Ground-state bootstrap of three planar rotors with gear-like coupling

The angles φⱼ have period 2π, and nⱼ = −i ∂/∂φⱼ has no cut-off. H = 2n₁² + n₂² + 0.5n₃² + V, with
  V = 2 cos φ₂ − 4 cos(φ₂ + φ₃) − 4 cos(2φ₁ + φ₃).
Bound the ground energy E₀ on both sides.

Bounds, including derived ones, are rounded outwards (lower ones down, upper ones up). Gaps and growth factors come from the printed numbers.

The ground state is invariant under φ₁ → φ₁ + π and (φ₁, φ₂, φ₃) → (−φ₁, −φ₂, −φ₃). For an angle θ, write i[H, θ] = 2κm with [θ, m] = i, and V′ = i[m, V]. The stationarity of m sin tθ is the recursion 2κt⟨m cos tθ m⟩ = ⟨V′ sin tθ⟩ − ½κt³⟨cos tθ⟩. For instance, at t = 1:
  θ = 2φ₁ + φ₃: κ = 8.5, m = (8n₁ + n₃)/17, V′ = (4 sin(φ₂ + φ₃) + 68 sin(2φ₁ + φ₃))/17
    ⟨m cos θ m⟩ = (136 − 289⟨cos(2φ₁ + φ₃)⟩ + 8⟨cos(2φ₁ − φ₂)⟩ − 8⟨cos(2φ₁ + φ₂ + 2φ₃)⟩ − 136⟨cos(4φ₁ + 2φ₃)⟩)/1156
  θ = φ₂ + φ₃: κ = 1.5, m = (2n₂ + n₃)/3, V′ = (−4 sin φ₂ + 12 sin(φ₂ + φ₃) + 4 sin(2φ₁ + φ₃))/3
    ⟨m cos θ m⟩ = (24 − 8⟨cos φ₃⟩ − 9⟨cos(φ₂ + φ₃)⟩ + 8⟨cos(2φ₁ − φ₂)⟩ + 8⟨cos(2φ₂ + φ₃)⟩ − 24⟨cos(2φ₂ + 2φ₃)⟩ − 8⟨cos(2φ₁ + φ₂ + 2φ₃)⟩)/36
  θ = φ₂: κ = 1, m = n₂, V′ = −2 sin φ₂ + 4 sin(φ₂ + φ₃)
    ⟨m cos θ m⟩ = −0.5 − 0.25⟨cos φ₂⟩ + ⟨cos φ₃⟩ + 0.5⟨cos 2φ₂⟩ − ⟨cos(2φ₂ + φ₃)⟩

For a real periodic F, H is the local energy ε = (H exp F)/exp F plus a positive form in the operators ∂ⱼ − ∂ⱼF. Take
  F = −0.6 cos φ₂ + 0.8 cos(φ₂ + φ₃) + 0.3 cos(2φ₁ + φ₃)
  ∂₁F = −0.6 sin(2φ₁ + φ₃)
  ∂₂F = 0.6 sin φ₂ − 0.8 sin(φ₂ + φ₃)
  ∂₃F = −0.8 sin(φ₂ + φ₃) − 0.3 sin(2φ₁ + φ₃)
  ε = −1.0425 + 1.4 cos φ₂ + 0.48 cos φ₃ + 0.18 cos 2φ₂ − 2.8 cos(φ₂ + φ₃) − 1.45 cos(2φ₁ + φ₃) − 0.12 cos(2φ₁ − φ₂) − 0.48 cos(2φ₂ + φ₃) + 0.48 cos(2φ₂ + 2φ₃) + 0.12 cos(2φ₁ + φ₂ + 2φ₃) + 0.3825 cos(4φ₁ + 2φ₃)
A sum of squares proves ε ≥ −5.8, so E₀ ≥ −5.8. With more harmonics,
  F = −0.8 cos φ₂ − 0.41 cos φ₃ + 1.01 cos(φ₂ + φ₃) + 0.35 cos(2φ₁ + φ₃) + 0.03 cos(2φ₂ + φ₃) − 0.05 cos(2φ₂ + 2φ₃)
  ε = −1.65725 + 1.3313 cos φ₂ + 0.6105 cos φ₃ + 0.07175 cos 2φ₁ + 0.32615 cos 2φ₂ − 2.2855 cos(φ₂ + φ₃) + 0.042025 cos 2φ₃ − 1.025 cos(2φ₁ + φ₃) − 0.17675 cos(2φ₁ − φ₂) − 0.6935 cos(2φ₂ + φ₃) − 0.28705 cos(φ₂ + 2φ₃) − 0.07175 cos(2φ₁ + 2φ₃) − 0.00525 cos(2φ₁ − 2φ₂) − 0.048 cos(3φ₂ + φ₃) + 0.458925 cos(2φ₂ + 2φ₃) + 0.17675 cos(2φ₁ + φ₂ + 2φ₃) + 0.0175 cos(2φ₁ − 2φ₂ − φ₃) + 0.15575 cos(3φ₂ + 2φ₃) + 0.0205 cos(2φ₂ + 3φ₃) + 0.520625 cos(4φ₁ + 2φ₃) + 0.00525 cos(2φ₁ + 2φ₂ + 2φ₃) + 0.002025 cos(4φ₂ + 2φ₃) − 0.1515 cos(3φ₂ + 3φ₃) − 0.0175 cos(2φ₁ + 2φ₂ + 3φ₃) − 0.0075 cos(4φ₂ + 3φ₃) + 0.0075 cos(4φ₂ + 4φ₃)
Now ε ≥ −5.33, so E₀ ≥ −5.33.

At level L, an operator O combines products of up to L of V's exponentials, and of up to L − 1 with one nⱼ. Every state has ⟨O†O⟩ ≥ 0, and the ground state is stationary and has ⟨O†[H, O]⟩ ≥ 0 too. The least and greatest ⟨H⟩ that they allow bound E₀, by exactly checked semidefinite duals. The gap is from the lower bound to the best trial energy, relative to the energy gained from V, −E₀ ≈ 4.55.

L | operators | lower, from ⟨O†O⟩ alone | lower | upper | gap | seconds
1 | 10 | −5.22 | −4.87 | none | 0.070 | 0.06
2 | 46 | −4.592 | −4.5585 | −2.45 | 0.0011 | 2

Trial states give E₀ ≤ −4.15 (a product state) and E₀ ≤ −4.5533 (all |nⱼ| ≤ 9). With constraints left out at level 2:

restriction | lower | distance from the best trial energy grows by
⟨O†[H, O]⟩ ≥ 0 only at level 1, stationarity kept | −4.588 | ×6.7
no product of two exponentials | −4.612 | ×11
no new operator uses 2φ₁ + φ₃ | −4.69 | ×26
no new operator uses φ₂ + φ₃ | −4.641 | ×17
no new operator uses φ₂ | −4.602 | ×9.4

The constraints bound other means too. The last two columns are uncertified.

mean of | certified at level 2, with ⟨H⟩ ≤ the trial energy | an optimum of ⟨O†O⟩ ≥ 0 at level 1 | product state
cos(2φ₁ + φ₃) | [0.390, 0.419] | 0.51 | 0.34
cos(φ₂ + φ₃) | [0.7929, 0.7975] | 0.80 | 0.75
cos φ₂ | [−0.7982, −0.7901] | −0.80 | −0.85
n₁² | [0.331, 0.386] | 0.36 | 0.32
n₁n₂ | [−0.0130, −0.0063] | −0.015 | 0 within 10⁻⁴
n₃² | [0.778, 0.814] | 0.64 | 1.04

O = −sin φ₂ − 0.7 sin(φ₂ + φ₃) has zero mean, ⟨O[H, O]⟩ ≤ 0.314 and ⟨O²⟩ ≥ 0.236, so E₁ − E₀ ≤ 1.331 (diagonalization gives 0.753). Second-order perturbation theory gives −8.27, which is provably too low. The harmonic approximation min V + ½Σω, with min V ≈ −10 and ω ≈ 1.01, 3.83, 8.26, gives −3.45, which is provably too high.